A particle in a convex quadrilateral

The vertices are A(5, 0), B(10, 2), C(3, 3) and D(0, 1). Bound the lowest eigenvalue λ of the continuum −∇² with hard walls.

Bounds are rounded outwards (lower ones down, upper ones up), and mean energies are rounded up. Gaps and errors come from the printed bounds.

Each side has a linear function d that vanishes on it, and a point's distance from it is d/|∇d|.

side | function | length | value at (4, 3/2) | length/distance
AB | d₁ = 5y + 10 − 2x | √29 | 19/2 | 58/19
BC | d₂ = 24 − x − 7y | 5√2 | 19/2 | 100/19
CD | d₃ = 2x + 3 − 3y | √13 | 13/2 | 2
DA | d₄ = x + 5y − 5 | √26 | 13/2 | 4

The area is S = 16, the perimeter P = 21.161, and the last column adds up to Q = 14.316. As 2d₁ + 15d₂ + 19d₄ = 285, the inradius is R ≤ 285/(2√29 + 75√2 + 19√26) ≤ 1.334. With j = 2.4048255… the first zero of J₀, the classical inequalities for convex regions give:

name | inequality | bound
Hersch | λ ≥ (π/2R)² | 1.386
Makai | λ ≥ (πP/4S)² | 1.078
Faber–Krahn | λ ≥ πj²/S | 1.135
Pólya–Szegő | λ ≤ j²Q/2S | 2.588
Pólya | λ ≤ (πP/2S)² | 4.316

Next, |∇ψ|² = (1/5)(∂xψ + 2∂yψ)² + (1/5)(2∂xψ − ∂yψ)². The longest chords in these directions are (19/15)×(1, 2) (between A and (94/15, 38/15)) and (19/9)×(2, −1) (between C and (65/9, 8/9)). On a chord t×v, the squared derivative along v costs at least π²/t², so λ ≥ π²(45/361 + 81/1805) ≥ 1.673.

Barta's bound is the infimum of −∇²φ/φ for a positive φ. With φ = d₁^0.1 d₂ d₄^0.9 that ratio is

2.61/d₁² + 2.34/d₄² + 6.6/(d₁d₂) − 4.14/(d₁d₄) + 64.8/(d₂d₄).

Exact Bernstein coefficients on 24 triangles show it to be at least 1.12. At (4.9, 1.4), where d = (7.2, 9.3, 8.6, 6.9), it is 1.125. This bound is below Hersch's.

Crouzeix–Raviart elements prove λ₂ ≥ 2.98, so Temple's bound is mean − variance/(2.98 − mean). The trial states are d₁d₂d₃d₄ times a polynomial. The mean energy and variance below belong to the polynomial that is best for Temple, and Rayleigh's upper bound has its own.

degree | terms | mean | variance | Temple | Rayleigh | gap/Rayleigh | time
0 | 1 | 2.340 | 4.46 | no bound | 2.340 | – | 4 ms
1 | 3 | 2.128 | 2.39 | no bound | 2.127 | – | 5 ms
2 | 6 | 2.0295 | 1.2778 | 0.685 | 1.968 | 65% | 7 ms
4 | 15 | 1.921 | 0.6663 | 1.291 | 1.886 | 32% | 20 ms
6 | 28 | 1.888 | 0.457 | 1.469 | 1.872 | 22% | 20 ms
8 | 45 | 1.889 | 0.365 | 1.554 | 1.8691 | 17% | 40 ms

Lehmann–Goerisch with 696 quintic finite-element functions gives 1.867599 ≤ λ ≤ 1.867601. Measured from the latter, Temple's error at degree 8 is about 210 times Rayleigh's. At A, with 146.9°, ψ grows as r^1.23, but these polynomials as r².